Band minimum with Raman-type spin–orbit coupling, in an oblique lattice with plane group p1

A spin-½ particle in the infinite plane has H = p² + 1.5 p₁σy + σz + V, where p₁ and p₂ are the components of −i∇ along ∇x and across it (on the side of ∇y), and

V = −0.2 C₁ − 0.2 C₂ + 0.1 C₃
C₁ = sin x
C₂ = sin y
C₃ = sin(x + y)

The coordinates are the phases bᵢ·r of the cell's reciprocal basis, so ∇² = ∂x² + 0.5∂x∂y + 1.25∂y², with energies in units of ħ²b₁²/2m. Reciprocal vectors G = (h, j) have integer entries, and |G|² = h² + 0.5hj + 1.25j². Bound its least energy E₁ over all Bloch vectors. Γ is the point k = 0.

Bounds are rounded outwards (lower ones down, upper ones up), and squared distances are rounded up. Percentages come from the printed numbers.

Term by term V ≥ −(0.2×1 + 0.2×1 + 0.1×1) = −0.5, and subdividing the cell proves V ≥ v = −0.441. First bound E₀, the least energy of p² + V, whose eigenfunction is positive and so fully symmetric.

function | t = p² | mean square
f₁ = 1 | 0 | 1
f₂ = sin x | 1 | 1/2
f₃ = cos y | 1.25 | 1/2
f₄ = sin y | 1.25 | 1/2
f₅ = cos(x − y) | 1.75 | 1/2
f₆ = cos(x + y) | 2.75 | 1/2
f₇ = sin(x + y) | 2.75 | 1/2
f₈ = cos 2x | 4 | 1/2
f₉ = cos(2x + y) | 6.25 | 1/2

C₁f₁ = f₂
C₂f₁ = f₄
C₃f₁ = f₇
Vf₁ = −0.2 f₂ − 0.2 f₄ + 0.1 f₇
C₁f₂ = (1/2) f₁ − (1/2) f₈
C₂f₂ = (1/2) f₅ − (1/2) f₆
C₃f₂ = (1/2) f₃ − (1/2) f₉
Vf₂ = −0.1 f₁ + 0.05 f₃ − 0.1 f₅ + 0.1 f₆ + 0.1 f₈ − 0.05 f₉

Orthogonal to f₁ and f₂, p² + V ≥ t + v ≥ 1 − 0.441 = 0.559. So E = −0.046 is a lower bound if the Schur complement of p² + V − E on f₁ and f₂ is nonnegative. Each other function lowers that by at most the product of its couplings over t + v − E, which leaves [[a, b], [b, c]], with
a = 0.046 − 0.02/0.855 − 0.005/2.355 ≥ 0.0204
c = 0.523 − 0.00125/0.855 − 0.005/1.355 − 0.005/2.355 − 0.005/3.605 − 0.00125/5.855 ≥ 0.5141
b = −0.1
As a > 0 and ac ≥ b², E₀ ≥ −0.046. From above, f₁ + u f₂ has energy (−0.2 u + 0.5 u²)/(1 + 0.5 u²), and u = 0.2 gives E₀ ≤ −0.019. More functions give −0.038 ≤ E₀ ≤ −0.037.

Without V the least energy is min [p² − √(2.25 p² + 1)] = −145/144, so E₁ ≥ −1.45. Multiplying the minimizing spinor plane wave by that eigenfunction gives E₁ ≤ E₀ − 145/144 ≤ −1.04. Completing squares, H = (p₁ + 0.75σy)² + p₂² − 0.5625 + 1σz + V. A gauge field, even a matrix one, can't bring the kinetic energy below that of the spinor's modulus, so this diamagnetic inequality gives E₁ ≥ E₀ − 0.5625 − 1 ≥ −1.61. Or give a share s of p² to the spin terms and the rest to V, and add the two parts' least energies. These rows include the best of s = 0.1, 0.2, …, 0.9:

s | spin part ≥ | lattice part ≥ | E₁ ≥
0.6 | −1.21 | −0.09 | −1.30
0.8 | −1.06 | −0.16 | −1.22

The zone is a polygon with corners (23/38, −8/19), (15/38, 8/19), (15/38, −11/19), (−15/38, 11/19), (−15/38, −8/19) and (−23/38, 8/19). Keep 82 spinor waves, and use H ≥ p² − 1.5 |p| − 1.441 on the rest, with |p| ≥ |G| − max |k|, in a Schur complement at energy 0.5, to get a lower matrix. Cut the domain into cells, and let μ be the lower matrix's least eigenvalue at k, which is at most the lowest band there. For any point c, μ − |k − c|² is concave in k, so its least value at the corners bounds the whole cell. With rounded entries, eight triangles give E₁ ≥ −1.21:

corners | μ there | c | squared distance to c | least difference
(0, 0), (−15/38, −8/19), (−23/38, 8/19) | −1.09, −0.94, −0.94 | (−0.31, 0) | 0.10, 0.25, 0.25 | −1.19
(0, 0), (−15/38, 11/19), (−23/38, 8/19) | −1.09, −0.94, −0.94 | (−0.18, 0.18) | 0.06, 0.21, 0.21 | −1.15
(2/19, 3/38), (−15/38, 11/19), (0, 0) | −1.08, −0.94, −1.09 | (−0.13, 0.2) | 0.06, 0.20, 0.06 | −1.15
(2/19, 3/38), (15/38, 8/19), (−15/38, 11/19) | −1.08, −0.94, −0.94 | (0, 0.3) | 0.07, 0.20, 0.20 | −1.15
(23/38, −8/19), (−15/38, −8/19), (0, 0) | −0.94, −0.94, −1.09 | (0.08, −0.31) | 0.27, 0.27, 0.12 | −1.21
(23/38, −8/19), (2/19, 3/38), (0, 0) | −0.94, −1.08, −1.09 | (0.2, −0.14) | 0.21, 0.06, 0.06 | −1.15
(23/38, −8/19), (15/38, −11/19), (−15/38, −8/19) | −0.94, −0.94, −0.94 | (0.11, −0.42) | 0.25, 0.10, 0.26 | −1.20
(23/38, −8/19), (15/38, 8/19), (2/19, 3/38) | −0.94, −0.94, −1.08 | (0.4, 0) | 0.23, 0.23, 0.09 | −1.17

Ritz's value at (1/2, 0) gives E₁ ≤ −1.110767. The slack is the distance to the best upper bound, as a share of E₀ − E₁ ≈ 1.07. Now bisect the worst cell repeatedly, each half keeping its parent's bound if that is better. Here the corner values and distances aren't rounded.

method | E₁ ≥ | slack | time
diamagnetic | −1.61 | 47% | –
sharing, s = 0.8 | −1.22 | 10% | –
four triangles | −1.40 | 27% | 27 ms
eight triangles | −1.196 | 8.0% | 76 ms
30 triangles | −1.1202 | 0.88% | 0.3 s
120 triangles | −1.110773 | 0.00056% | 1.4 s

So −1.110773 ≤ E₁ ≤ −1.110767. At Γ the band is at least −1.082, so the minimum isn't there. The spin terms gain between 1.06 and 1.07 times what they do without V. At other couplings:

spin–orbit terms times | E₀ − E₁ | without V | a near-best k
0.5 | [1.00, 1.01] | 1.00 | (0, 0)
1 | [1.07, 1.08] | 1.01 | (0.50, 0)
1.5 | [1.48, 1.49] | 1.46 | (0, 0)